The spinless Salpeter equation for a particle of mass 1 in the cut-off Coulomb potential

In the continuum in three dimensions (ħ = c = 1), H = √(p² + 1) + V(r), with V = −2/(r + 0.2). Bound the lowest level E for ℓ = 0, 1 and 2. Gaps are relative to the binding energy below 1.

Bounds are rounded outwards (lower ones down, upper ones up). Gaps and other percentages come from the printed numbers.

Two local substitutes for the root give lower bounds. One is Herbst's inequality, which in the sector ℓ is |p| ≥ C/r with C = 2Γ(ℓ/2 + 1)²/Γ(ℓ/2 + ½)². It's applied after √(p² + 1) ≥ s|p| + √(1 − s²) for any s in [0, 1]. The other uses that the square root is operator monotone: for any φ(r), 1 + p² ≥ M = 1 + φ′ + (2ℓ + 2)φ/r − φ², so H ≥ V + √M if M ≥ 0. From above, the root lies below each tangent (1 + p² + μ²)/(2μ), which gives a Schrödinger operator, and Ritz's method can take it exactly in momentum space. All bounds are proved in interval arithmetic. Brackets show the gap to the best bound on the other side.

For ℓ = 0, where the binding energy is about 1.59 (uncertified):
- With C = 2/π and s = 0.94, V + 0.94C/r ≥ −2.053, with its minimum at r ≈ 0.24, and the mass adds about 0.341, so E ≥ −1.72 (71%).
- φ = 5.4/(2 + r) gives M = 1 + 10.8/(r(2 + r)) − 34.56/(2 + r)² and E ≥ −0.84 (16%), tightest at r ≈ 0.40.
- φ = 5.74/(2 + r) − 0.14r/(0.0025 + r²) gives M = 1 + 11.48/(r(2 + r)) − 0.42/(0.0025 + r²) − 38.6876/(2 + r)² + 1.6072r/((2 + r)(0.0025 + r²)) + 0.2604r²/(0.0025 + r²)² and E ≥ −0.72 (8.2%), tightest at r ≈ 0.27 and 0.97.
- The best φ solves a Klein–Gordon problem: a validated node count shows 1 + p² ≥ max(−0.7 − V, 0)², so E ≥ −0.70 (6.9%).
- The nonrelativistic tangent μ = 1 adds 1 to the level of p²/2 + V, at most −1.064, so E ≤ −0.06 (40%).
- The tangent μ = 2.3 adds about 1.3674 to the level of p²/4.6 + V, at most −1.7270, so E ≤ −0.35 (22%).
- The radial function e^(−2.5r) has ⟨V⟩ ≈ −2.9817 and ⟨p²⟩ = 6.25, so Jensen's inequality would put its kinetic term below 2.693. Its momentum density, ∝ p²/(p² + 6.25)⁴, gives about 2.4024, so E ≤ −0.57 (8.2%).
- Polynomials of 4, 6 and 8 terms times e^(−4r) give E ≤ −0.5867, −0.5898 and −0.5900 (3.2 s).
So −0.70 ≤ E ≤ −0.5900, a gap of 6.9%. The last Ritz step gained 0.18% of that.

For ℓ = 1, where the binding energy is about 0.549 (uncertified):
- With C = π/2 and s = 0.87, V + 0.87C/r ≥ −0.3007, with its minimum at r ≈ 0.95, and the mass adds about 0.4931, so E ≥ 0.192 (47%).
- φ = 8.61/(5 + r) gives M = 1 + 34.44/(r(5 + r)) − 82.7421/(5 + r)² and E ≥ 0.421 (5.4%), tightest at r ≈ 0.40 and 2.0.
- φ = 9.6/(5 + r) − 0.444r e^(−r) gives M = 1 + 38.4/(r(5 + r)) − 101.76/(5 + r)² − 2.22e^(−r) + 0.444r e^(−r) + 8.5248r e^(−r)/(5 + r) − 0.197136r²e^(−2r) and E ≥ 0.430 (3.8%), tightest at r ≈ 0.65 and 2.5.
- The best φ gives E ≥ 0.437 (2.5%).
- The nonrelativistic tangent μ = 1 adds 1 to the level of p²/2 + V, at most −0.4065, so E ≤ 0.594 (29%).
- The tangent μ = 1.55 adds about 1.0976 to the level of p²/3.1 + V, at most −0.5792, so E ≤ 0.519 (15%).
- The radial function r e^(−1.4r) has ⟨V⟩ ≈ −1.1907 and ⟨p²⟩ = 1.96, so Jensen's inequality would put its kinetic term below 1.7205. Its momentum density, ∝ p⁴/(p² + 1.96)⁶, gives about 1.6500, so E ≤ 0.460 (4.2%).
- Polynomials of 4, 6 and 8 terms times r e^(−2r) give E ≤ 0.45183, 0.45082 and 0.45078 (3.5 s).
So 0.437 ≤ E ≤ 0.45078, a gap of 2.5%. The last Ritz step gained 0.29% of that.

For ℓ = 2, where the binding energy is about 0.238 (uncertified):
- With C = 8/π and s = 0.69, V + 0.69C/r ≥ −0.0394, with its minimum at r ≈ 3.0, and the mass adds about 0.7238, so E ≥ 0.684 (33%).
- φ = 11.9/(10 + r) gives M = 1 + 71.4/(r(10 + r)) − 153.51/(10 + r)² and E ≥ 0.742 (8.7%), tightest at r ≈ 4.8.
- φ = 13.1/(10 + r) − 0.277r e^(−0.5r) gives M = 1 + 78.6/(r(10 + r)) − 1.939e^(−0.5r) + 0.1385r e^(−0.5r) − 184.71/(10 + r)² + 7.2574r e^(−0.5r)/(10 + r) − 0.076729r²e^(−r) and E ≥ 0.7593 (1.4%), tightest at r ≈ 1.9 and 5.9.
- The best φ gives E ≥ 0.7613 (0.58%).
- The nonrelativistic tangent μ = 1 adds 1 to the level of p²/2 + V, at most −0.20196, so E ≤ 0.7981 (15%).
- The tangent μ = 1.25 adds 1.025 to the level of p²/2.5 + V, at most −0.24718, so E ≤ 0.7779 (7.0%).
- The radial function r² e^(−0.83r) has ⟨V⟩ ≈ −0.51935 and ⟨p²⟩ = 0.6889, so Jensen's inequality would put its kinetic term below 1.29958. Its momentum density, ∝ p⁶/(p² + 0.6889)⁸, gives about 1.28390, so E ≤ 0.7646 (1.4%).
- Polynomials of 4, 6 and 8 terms times r² e^(−1.2r) give E ≤ 0.763188, 0.762692 and 0.762672 (3.5 s).
So 0.7613 ≤ E ≤ 0.762672, a gap of 0.58%. The last Ritz step gained 1.5% of that.

The step from ℓ = 0 to ℓ = 1 is therefore between 1.02 and 1.16.